The vorticity at which a superconducting ring nucleates in a non-uniform field

The linearized Ginzburg–Landau operator H = (−i∇ − A)² − 16r² acts on the continuum ring 1/3 < r < 1, with ψ = 0 at r = 1/3 and ∂ψ/∂r = −½ψ at r = 1. The field is B = 2 − 16r², in the hole too, so A_φ = r − 4r³. Which angular factor e^(imφ) has the lowest level E, and what is E?

Bounds are rounded outwards (lower ones down, upper ones up). Gaps come from the printed numbers.

The enclosed flux is Φ = r² − 4r⁴ quanta, and sector m has the potential (m − Φ)²/r² − 16r². Since −3 ≤ Φ ≤ 0.0625, any m < −3 or m > 1 has a higher potential everywhere than the nearer of those two, and can't be lowest. Put r = 1/3 + (2/3)x and call the radial function f(x). For f > 0 obeying the boundary conditions, a sector's lowest level lies within the range of Hf/f (Barta). When its numerator and denominator are expanded in x^j(1 − x)^(n − j), with n the larger degree, Hf/f is a weighted mean of the ratios of their coefficients. Numerical solutions suggest separating the sectors at −3.8.

m = −1: Hf = [−(6561 + 26244x + 26244x²)f″ − (13122 + 26244x)f′ + (24400 − 38720x − 165632x² − 255872x³ − 116672x⁴ + 59392x⁵ + 96256x⁶ + 65536x⁷ + 16384x⁸)f]/(2916 + 11664x + 11664x²), with f′(1) = −(1/3)f(1).
  f = x(6 − 6x + 14x² − 27x³ + 35x⁴ − 33x⁵ + 18x⁶ − 4x⁷), f′ = 6 − 12x + 42x² − 108x³ + 175x⁴ − 198x⁵ + 126x⁶ − 32x⁷,
  Hf/f = (−22449 − 94680x + 400229x² − 1144168x³ + 267973x⁴ + 2734885x⁵ − 3858122x⁶ + 1557888x⁷ + 245712x⁸ + 51504x⁹ − 301920x¹⁰ + 52672x¹¹ − 23552x¹² + 63488x¹³ + 8192x¹⁴ − 16384x¹⁵)/(4374 + 13122x + 10206x² + 3645x³ − 12393x⁴ − 729x⁵ + 18954x⁶ − 46656x⁷ + 40824x⁸ − 11664x⁹).
The ratios are −22449/4374 ≈ −5.13, −431415/78732 ≈ −5.48, −3282436/653184 ≈ −5.03, −14771366/3320595 ≈ −4.45, −47350586/11574333 ≈ −4.09, −117556033/29292678 ≈ −4.01, −229230587/55591353 ≈ −4.12, −345931632/80537733 ≈ −4.30, −398355453/89754480 ≈ −4.44, −347660073/76859928 ≈ −4.52, −228770082/50080842 ≈ −4.57, −112015710/24340581 ≈ −4.60, −39570120/8530029 ≈ −4.64, −9511263/2033910 ≈ −4.68, −1358127/295245 ≈ −4.60, −78732/19683 ≈ −4.00, all below −3.8.

m = −3: Hf = [−(6561 + 26244x + 26244x²)f″ − (13122 + 26244x)f′ + (240832 − 33536x − 243392x² − 421760x³ − 199616x⁴ + 59392x⁵ + 96256x⁶ + 65536x⁷ + 16384x⁸)f]/(2916 + 11664x + 11664x²).
  f = x(4 − 4x + 9x² − 6x³), f′ = 4 − 8x + 27x² − 24x³,
  Hf/f = (409493 − 988323x + 703398x² + 29568x³ − 550368x⁴ − 649728x⁵ + 440736x⁶ + 804672x⁷ + 156672x⁸ − 26624x⁹ − 122880x¹⁰ − 49152x¹¹)/(5832 + 17496x + 13122x² + 20412x³ + 17496x⁴ − 34992x⁵).
The ratios are 409493/5832 ≈ 70.21, 3516100/81648 ≈ 43.06, 13342283/508842 ≈ 26.22, 29451960/1888110 ≈ 15.60, 41542434/4677264 ≈ 8.88, 37048968/8129808 ≈ 4.56, 15396966/10057284 ≈ 1.53, −7717680/8768412 ≈ −0.88, −14765895/5219640 ≈ −2.83, −7427052/1994544 ≈ −3.72, −846369/433026 ≈ −1.95, 157464/39366 ≈ 4.00, all above −3.8.

m = −2: Hf = [−(6561 + 26244x + 26244x²)f″ − (13122 + 26244x)f′ + (106372 − 36128x − 204512x² − 338816x³ − 158144x⁴ + 59392x⁵ + 96256x⁶ + 65536x⁷ + 16384x⁸)f]/(2916 + 11664x + 11664x²).
  f = x(21 − 21x + 90x² − 221x³ + 446x⁴ − 737x⁵ + 841x⁶ − 622x⁷ + 269x⁸ − 51x⁹), f′ = 21 − 42x + 270x² − 884x³ + 2230x⁴ − 4422x⁵ + 5887x⁶ − 4976x⁷ + 2421x⁸ − 510x⁹,
  Hf/f = (−103440 − 551466x + 3727296x² − 27538081x³ + 77363157x⁴ − 77319253x⁵ − 71422004x⁶ + 238745174x⁷ − 195953430x⁸ + 44142882x⁹ + 5361312x¹⁰ + 11135184x¹¹ − 11122208x¹² + 3605664x¹³ − 2060288x¹⁴ + 1264640x¹⁵ + 532480x¹⁶ − 417792x¹⁷)/(30618 + 91854x + 131220x² + 80190x³ − 113724x⁴ + 237654x⁵ − 470934x⁶ − 300348x⁷ + 1669410x⁸ − 2133054x⁹ + 1271376x¹⁰ − 297432x¹¹).
The ratios are −103440/30618 ≈ −3.38, −2309946/612360 ≈ −3.77, −19164000/5764932 ≈ −3.32, −108143761/33891210 ≈ −3.19, −471812057/139096116 ≈ −3.39, −1525398743/422400096 ≈ −3.61, −3590006166/981961542 ≈ −3.66, −6324494707/1783029024 ≈ −3.55, −8731809437/2556165600 ≈ −3.42, −9790884297/2904643638 ≈ −3.37, −8943346908/2611808712 ≈ −3.42, −6461768655/1844966322 ≈ −3.50, −3540560139/1009685412 ≈ −3.51, −1416325257/418343940 ≈ −3.39, −403281342/126494622 ≈ −3.19, −81476685/26270244 ≈ −3.10, −10910943/3346110 ≈ −3.26, −610173/196830 ≈ −3.10, all above −3.8.

m = 0: Hf = [−(6561 + 13122x)f″ − 13122f′ − (5084 + 31144x + 64464x² + 44000x³ − 12800x⁴ − 33792x⁵ − 28672x⁶ − 8192x⁷)f]/(2916 + 5832x).
  f = x(8 − 8x + 8x² − 8x³ + 3x⁴), f′ = 8 − 16x + 24x² − 32x³ + 15x⁴,
  Hf/f = (32152 − 261704x + 489362x² − 514459x³ + 86294x⁴ + 119108x⁵ + 110024x⁶ − 63952x⁷ − 34048x⁸ − 31232x⁹ + 10240x¹⁰ + 12288x¹¹)/(11664 + 11664x − 11664x² + 11664x³ − 18954x⁴ + 8748x⁵).
The ratios are 32152/11664 ≈ 2.76, 91968/139968 ≈ 0.66, −359318/746496 ≈ −0.48, −2581801/2356128 ≈ −1.10, −7206666/4903254 ≈ −1.47, −12678894/7061094 ≈ −1.80, −15608430/7166070 ≈ −2.18, −13407120/5113206 ≈ −2.62, −7589862/2509218 ≈ −3.02, −2614194/806274 ≈ −3.24, −516132/153090 ≈ −3.37, −45927/13122 ≈ −3.50, all above −3.8.

m = 1: Hf = [−(6561 + 26244x + 26244x²)f″ − (13122 + 26244x)f′ + (17920 − 43904x − 87872x² − 89984x³ − 33728x⁴ + 59392x⁵ + 96256x⁶ + 65536x⁷ + 16384x⁸)f]/(2916 + 11664x + 11664x²).
  f = x(10 − 10x + 3x²), f′ = 10 − 20x + 9x²,
  Hf/f = (292991 − 79485x − 547254x² − 76416x³ + 149472x⁴ + 330624x⁵ + 133728x⁶ − 64512x⁷ − 101376x⁸ + 16384x⁹ + 24576x¹⁰)/(14580 + 43740x + 4374x² − 40824x³ + 17496x⁴).
The ratios are 292991/14580 ≈ 20.10, 2850425/189540 ≈ 15.04, 11921976/1054134 ≈ 11.31, 27843012/3318408 ≈ 8.39, 39142818/6590160 ≈ 5.94, 32795118/8678016 ≈ 3.78, 14559588/7712820 ≈ 1.89, 1927476/4589784 ≈ 0.42, −548937/1758348 ≈ −0.31, 6561/393660 ≈ 0.02, 78732/39366 ≈ 2.00, all above −3.8.

So the ground state has m = −1. Polynomials fitted to flatten Hf/f about the numerical energies, checked exactly, for it and for m = −2, which lies about 1.16 higher:
degree | E ≥ | E ≤ | m = −2 level ≥ | ≤ | E's gap/splitting | seconds
3 | −10 | 23 | −13 | 51 | 28 | 0.008
4 | −10 | 6 | −13 | 12 | 14 | 0.01
6 | −5.5 | −3.3 | −5.8 | −0.3 | 1.9 | 0.02
8 | −4.57 | −4.35 | −3.61 | −2.96 | 0.19 | 0.02
11 | −4.4652 | −4.4577 | −3.315 | −3.287 | 0.0065 | 0.04
15 | −4.461576 | −4.461508 | −3.30173 | −3.30140 | 5.9e-5 | 0.06
20 | −4.46154283 | −4.46154266 | −3.30156756 | −3.30156663 | 1.5e-7 | 0.09

The candidate sectors' lowest levels are about 0.410 (m = −3), −3.302 (m = −2), −4.462 (m = −1), −2.697 (m = 0) and 2.348 (m = 1). The commutator bound H ≥ −B − 16r² would claim −2, which is false here: it omits a boundary term.

The lowest sector as B is scaled:
factor | m | lower | upper
0.3 | 0 | −5.3974 | −5.3973
0.55 | −1 | −5.0432 | −5.0431
0.85 | −1 | −4.7917 | −4.7916
1 | −1 | −4.4616 | −4.4615
1.1 | −1 | −4.1689 | −4.1688